Weighted Anderson clusters for a spin-(½, 3/2, ½, ½, ½) Heisenberg strip with five sites, two triangles, one square and one pendant spin per cell

Each cell n ∈ ℤ has spins aₙ, bₙ, cₙ, dₙ and fₙ of lengths ½, 3/2, ½, ½ and ½ (ħ = 1), and

H = Σₙ [aₙ·bₙ + 0.25 aₙ·cₙ + aₙ·dₙ + dₙ·aₙ₊₁ + bₙ·dₙ + dₙ·bₙ₊₁ + bₙ·fₙ + fₙ·bₙ₊₁].

Bound the ground-state energy per cell, e, by sharing each coupling among its copies in a finite cluster, equally and then optimally.

Gaps come from the printed, rounded bounds.

If the translates of K add up to H, then e is at least K's lowest level. All bounds are verified and rounded outwards. On the consecutive sites a₁, b₁, c₁, d₁, f₁, a₂, b₂ (written a₁…b₂), equal shares give

K = (1/2) (a₁·b₁ + a₂·b₂) + (1/4) a₁·c₁ + a₁·d₁ + d₁·a₂ + b₁·d₁ + d₁·b₂ + b₁·f₁ + f₁·b₂.

The lowest sectors of K begin at −4.615 for total spin ½ (20 multiplets), −4.7303 for 3/2 (29), −4.295 for 5/2 (26) and −3.710 for 7/2 (16). So e ≥ −4.731.

The lowest multiplet has ⟨a₁·b₁⟩ = −1.08 and ⟨a₂·b₂⟩ = −1.22. To first order, moving part of a positive coupling to a copy with a higher mean raises the level. Optimizing and rounding gives

K = 0.7 a₁·b₁ + 0.3 a₂·b₂ + 0.25 a₁·c₁ + a₁·d₁ + d₁·a₂ + b₁·d₁ + d₁·b₂ + b₁·f₁ + f₁·b₂.

The lowest sectors of K begin at −4.620 for total spin ½, −4.718 for 3/2, −4.651 for 5/2 and −3.713 for 7/2. So e ≥ −4.718.

Matrix-product states of bond dimension χ give e ≤ −4.114 (χ = 2), −4.430 (χ = 4), −4.475 (χ = 8), −4.489 (χ = 16) and −4.490 (χ = 32 to 48). For 10 of the 21 clusters tried, picked by their results, the table has the lower bound with equal shares, that level's total spin, and the bound with optimized shares. A gap is the distance to −4.490 as a fraction of |e| ≈ 4.490.

cluster | spins | states | equal shares | total spin | gap | optimized | gap | time
a₁…b₂ | 7 | 512 | −4.731 | 3/2 | 5.4% | −4.718 | 5.1% | 0.03 s
a₁…c₂ | 8 | 1024 | −4.714 | 2 | 5.0% | −4.714 | 5.0% | 0.01 s
c₁…a₃ | 9 | 1024 | −5.229 | ½ | 16% | −4.899 | 9.1% | 0.02 s
a₁…d₂ | 9 | 2048 | −4.792 | 3/2 | 6.7% | −4.709 | 4.9% | 0.1 s
b₁…f₂ | 9 | 2048 | −4.715 | degenerate | 5.0% | −4.708 | 4.9% | 0.07 s
d₁…b₃ | 9 | 2048 | −4.902 | ½ | 9.2% | −4.699 | 4.7% | 0.07 s
f₁…c₃ | 9 | 2048 | −4.793 | 3/2 | 6.7% | −4.711 | 4.9% | 0.08 s
a₁…f₂ | 10 | 4096 | −4.833 | 1 | 7.6% | −4.694 | 4.5% | 0.1 s
a₁…a₃ | 11 | 8192 | −5.058 | 3/2 | 13% | −4.688 | 4.4% | 0.4 s
d₁…f₃ | 12 | 16384 | −4.741 | 0 | 5.6% | −4.623 | 3.0% | 0.9 s

So −4.623 ≤ e ≤ −4.490. The lower bound comes from the row d₁…f₃, whose shares are listed below.

On d₁…f₃, the rounded shares below, listed from left to right, prove e ≥ −4.623. At the optimum, some state of the lowest level gives all copies of a term one mean. The means are uncertified.

term | copies' means at equal shares | new shares | common mean at the optimum | trial state
aₙ·bₙ | −0.88, −0.88 | 0.5, 0.5 | −1.074 | −1.131
aₙ·cₙ | −0.54, −0.54 | 0.125, 0.125 | −0.381 | −0.268
aₙ·dₙ | 0.17, 0.21 | 0.51, 0.49 | 0.202 | 0.204
dₙ·aₙ₊₁ | 0.21, 0.17 | 0.49, 0.51 | 0.201 | 0.204
bₙ·dₙ | −0.92, −1.15 | 0.72, 0.28 | −0.965 | −0.926
dₙ·bₙ₊₁ | −1.15, −0.92 | 0.28, 0.72 | −0.965 | −0.926
bₙ·fₙ | −0.91, −1.12 | 0.78, 0.22 | −0.963 | −0.924
fₙ·bₙ₊₁ | −1.12, −0.91 | 0.22, 0.78 | −0.963 | −0.924

With coupling J on aₙ·bₙ, aₙ·dₙ, dₙ·aₙ₊₁, bₙ·dₙ, dₙ·bₙ₊₁, bₙ·fₙ and fₙ·bₙ₊₁, the cluster a₁…b₂ has these rounded best shares. The upper bounds use χ ≤ 16.

J | equal-share bound | shares of aₙ·bₙ | e ≥ | e ≤
0.25 | −1.293 | 0.18, 0.07 | −1.262 | −1.210
0.5 | −2.426 | 0.35, 0.15 | −2.401 | −2.289
1.5 | −7.054 | 1, 0.5 | −7.047 | −6.704
2 | −9.383 | 1.25, 0.75 | −9.379 | −8.924